A one-dimensional mixture of five Bose gases with contact repulsion

Spinless particles fill an infinite line, with ħ = 1, total density 1 and pair potentials λc δ(x − x′). We bound the ground-state energy per particle, E, at λ = 0.02, 0.1, 0.5 and 5.

Species | Density | Mass | c with A | c with B | c with C | c with D | c with E
A (boson) | 0.4 | 1 | 5 | 2 | 3 | 4 | 5
B (boson) | 0.1 | 1 | 2 | 6 | 2 | 4 | 0
C (boson) | 0.1 | 1 | 3 | 2 | 4 | 2 | 4
D (boson) | 0.1 | 5 | 4 | 4 | 2 | 4 | 3
E (boson) | 0.3 | 1.25 | 5 | 0 | 4 | 3 | 5

Bounds on E and e(γ) are rounded outwards (lower ones down, upper ones up). Gaps come from the printed numbers.

A Lieb–Liniger gas of density n, inverse mass μ and coupling g has the energy density μn³e(γ)/2, with γ = g/(μn). Here e rises from γ at weak coupling to π²/3, and is enclosed from its integral equation, at the unrounded γ. The lowest state of any symmetry is bosonic, so this is a lower bound for any set of species that share μ and g. Split H into such pieces, where the μ's of those that hold a species add to at most its 1/mass, and the g's of those that hold a pair to at most its λc. The pieces' energies add to a lower bound.

λ | Piece | n | μ | g | γ | e(γ) ≥ | Energy
0.02 | ACDE | 0.9 | 0.14 | 0.04 | 0.317 | 0.2480 | 0.012655
0.02 | ACE | 0.8 | 0.33 | 0.02 | 0.0758 | 0.06728 | 0.005684
0.02 | ADE | 0.8 | 0.06 | 0.02 | 0.417 | 0.3136 | 0.004817
0.02 | AE | 0.7 | 0.269 | 0.02 | 0.106 | 0.09225 | 0.004256
0.02 | BC | 0.2 | 0.31 | 0.02 | 0.323 | 0.2515 | 0.000312
0.02 | B | 0.1 | 0.69 | 0.1 | 1.45 | 0.8414 | 0.000290
So E ≥ 0.02801. Unused coupling: AB 0.04, AD 0.02, BC 0.02, BD 0.08, CE 0.02, DD 0.02.
0.1 | ACDE | 0.9 | 0.2 | 0.197 | 1.09 | 0.6845 | 0.04990
0.1 | ACE | 0.8 | 0.23 | 0.103 | 0.560 | 0.4021 | 0.02368
0.1 | AE | 0.7 | 0.368 | 0.2 | 0.776 | 0.5245 | 0.03310
0.1 | BC | 0.2 | 0.43 | 0.1 | 1.16 | 0.7163 | 0.00123
0.1 | B | 0.1 | 0.57 | 0.5 | 8.77 | 2.215 | 0.00063
So E ≥ 0.1085. Unused coupling: AB 0.2, AD 0.203, BC 0.1, BD 0.4, CD 0.003, CE 0.1, DD 0.203, DE 0.103.
0.5 | ACDE | 0.9 | 0.2 | 0.72 | 4.00 | 1.584 | 0.1155
0.5 | ACE | 0.8 | 0.33 | 0.776 | 2.94 | 1.336 | 0.1129
0.5 | AB | 0.5 | 0.2 | 0.18 | 1.80 | 0.9786 | 0.0122
0.5 | AE | 0.7 | 0.27 | 0.823 | 4.35 | 1.654 | 0.0766
0.5 | BC | 0.2 | 0.47 | 0.5 | 5.32 | 1.819 | 0.0034
0.5 | B | 0.1 | 0.33 | 2.32 | 70.3 | 3.110 | 0.0005
So E ≥ 0.321. Unused coupling: AA 0.001, AB 0.82, AC 0.004, AD 1.28, AE 0.181, BC 0.5, BD 2, CC 0.004, CD 0.28, CE 0.504, DD 1.28, DE 0.78, EE 0.181.
5 | ACDE | 0.9 | 0.2 | 4.3 | 23.9 | 2.804 | 0.2044
5 | ABC | 0.6 | 0.12 | 0.96 | 13.3 | 2.501 | 0.0324
5 | ACE | 0.8 | 0.6 | 9.73 | 20.3 | 2.730 | 0.4193
5 | AB | 0.5 | 0.08 | 9.04 | 226 | 3.232 | 0.0162
5 | BC | 0.2 | 0.08 | 5 | 313 | 3.248 | 0.0010
5 | B | 0.1 | 0.72 | 15 | 208 | 3.227 | 0.0012
So E ≥ 0.674. Unused coupling: AA 0.97, AC 0.01, AD 15.7, AE 10.97, BC 4.04, BD 20, CC 0.01, CD 5.7, CE 5.97, DD 15.7, DE 10.7, EE 10.97.

From above, a group of species shares one Lieb–Liniger wavefunction, with μ averaged over its particles and g over its pairs. Groups that overlap are independent, and add the mean field λc n n′ for each two of their species. Separate domains divide the line; n is then the density inside one, and its energy is weighted by its share.

λ | Group | Domain (share) | n | μ | g | γ | e(γ) ≤ | Energy
0.02 | ACD | 1 (0.63) | 20/21 | 13/15 | 37/450 | 0.0996 | 0.086919 | 0.020498
0.02 | B | 2 (0.37) | 10/37 | 1 | 0.12 | 0.444 | 0.33110 | 0.001209
0.02 | E | 2 (0.37) | 30/37 | 0.8 | 0.1 | 0.154 | 0.13002 | 0.010257
So E ≤ 0.03197.
0.1 | ACD | 1 (0.64) | 15/16 | 13/15 | 37/90 | 0.506 | 0.3697 | 0.08448
0.1 | B | 2 (0.36) | 5/18 | 1 | 0.6 | 2.16 | 1.105 | 0.00426
0.1 | E | 2 (0.36) | 5/6 | 0.8 | 0.5 | 0.750 | 0.5103 | 0.04253
So E ≤ 0.1313.
0.5 | AC | 1 (0.56) | 25/28 | 1 | 2.16 | 2.42 | 1.188 | 0.2368
0.5 | B | 2 (0.35) | 2/7 | 1 | 3 | 10.5 | 2.345 | 0.0096
0.5 | E | 2 (0.35) | 6/7 | 0.8 | 2.5 | 3.65 | 1.509 | 0.1330
0.5 | D | 3 (0.09) | 10/9 | 0.2 | 2 | 9.00 | 2.235 | 0.0276
So E ≤ 0.407.
5 | AC | 1 (0.59) | 50/59 | 1 | 21.6 | 25.5 | 2.832 | 0.5085
5 | B | 2 (0.34) | 5/17 | 1 | 30 | 102 | 3.165 | 0.0137
5 | E | 2 (0.34) | 15/17 | 0.8 | 25 | 35.4 | 2.949 | 0.2755
5 | D | 3 (0.07) | 10/7 | 0.2 | 20 | 70.0 | 3.110 | 0.0635
So E ≤ 0.862.

Method | λ = 0.02 | λ = 0.1 | λ = 0.5 | λ = 5
E ≥, pieces of one species (0.1 s per λ) | 0.01061 | 0.0378 | 0.090 | 0.136
E ≥, pieces of up to two species (0.2 s) | 0.02198 | 0.0848 | 0.242 | 0.457
E ≥, pieces of up to three species (0.3 s) | 0.02740 | 0.1081 | 0.320 | 0.657
E ≥, pieces of up to four species (0.3 s) | 0.02801 | 0.1085 | 0.321 | 0.674
E ≥, pieces of up to five species (0.3 s) | 0.02801 | 0.1085 | 0.321 | 0.674
E ≤, all independent | 0.03562 | 0.1629 | 0.716 | 6.387
E ≤, one group | 0.03417 | 0.1447 | 0.490 | 1.196
E ≤, all apart | 0.04190 | 0.1722 | 0.546 | 1.186
E ≤, best grouping | 0.03197 | 0.1313 | 0.407 | 0.862
best gap/upper bound | 12% | 17% | 21% | 22%